Four particles with springs and a Gaussian core in two dimensions: the lowest level of each permutation symmetry

Four particles of equal mass move in the two-dimensional continuum at zero total momentum, with H = Σpᵢ²/2m + Σv(rᵢⱼ) over 6 pairs and v(r) = r² + 8 exp(−(r/0.5)²). Units are ħ = m = 1. Functions of their positions are sorted by Young diagrams, from the symmetric [4] to the antisymmetric [1,1,1,1]. Bound the bottom E of the spectrum for each diagram. Which orderings follow?

Bounds are rounded outwards (lower ones down, upper ones up). Gaps come from the printed numbers.

Pairs. At zero total momentum H is the sum over pairs of ap² + v with a = 2/4 (Hall–Post), so an even pair is above that operator's lowest even level, and an odd pair above its lowest odd one. These are at least 2.602 and 3.220. On average, even pairs outnumber odd ones by the diagram's content, Σ(column − row).
Stars. H is also half the sum, over each choice of a central particle, of the others moving independently around it in ap² + v with a = 1/3 (Lévy-Leblond). They must fill its levels as if each column of the diagram were one kind of fermion. Let Fₙ be the sum of the lowest n states; labels such as 1p count the levels within a partial wave. A column of length n then contributes [(4 − n)Fₙ + nFₙ₋₁]/2. The lowest states are at or above 2.378 (1s) and 2.786 (1p ×2).
diagram | content | even, odd pairs | pairs: E ≥
[4] | 6 | 6, 0 | 15.61
[3,1] | 2 | 4, 2 | 16.84
[2,2] | 0 | 3, 3 | 17.46
[2,1,1] | −2 | 2, 4 | 18.08
[1,1,1,1] | −6 | 0, 6 | 19.32
Stars beat pairs for none of these; for [1,1,1,1] they give 2 F₃ ≥ 15.90.

Upper bounds come from one determinant for each column, a product that has exactly that symmetry because the columns fill nested sets of oscillator orbitals, the lowest being exp(−r²/2s), filled in the order x, y, xx, xy, …. With Q quanta, their internal kinetic energy is (Q + 3)/2s, and their potential energy is a sum of Talmi integrals Iₖ, the means of v in the densities r²ᵏ exp(−r²/2s). As v is convex in r², any tangent α + λr² lies below it, and that solvable problem bounds E from the same side (envelope theory). The gap to the best lower bound is relative to the trial state's kinetic energy.
diagram | Q | ⟨V⟩ | s | E ≤ | envelope: E ≥ | gap
[4] | 0 | 6I₀ | 0.696 | 17.82 | 9.87 | 103%
[3,1] | 1 | 4I₀ + 2I₁ | 0.569 | 18.91 | 12.02 | 59%
[2,2] | 2 | (11/4)I₀ + (5/2)I₁ + (3/4)I₂ | 0.498 | 20.25 | 14.47 | 56%
[2,1,1] | 2 | 2I₀ + 4I₁ | 0.49 | 19.48 | 14.47 | 27%
[1,1,1,1] | 4 | (25/4)I₁ − (5/2)I₂ + (9/4)I₃ | 0.424 | 22.54 | 19.86 | 32%

What follows. The bounds order 4 of the 10 pairs of diagrams, through chains of these steps: [4] is below [2,1,1]; [3,1] and [2,1,1] are below [1,1,1,1].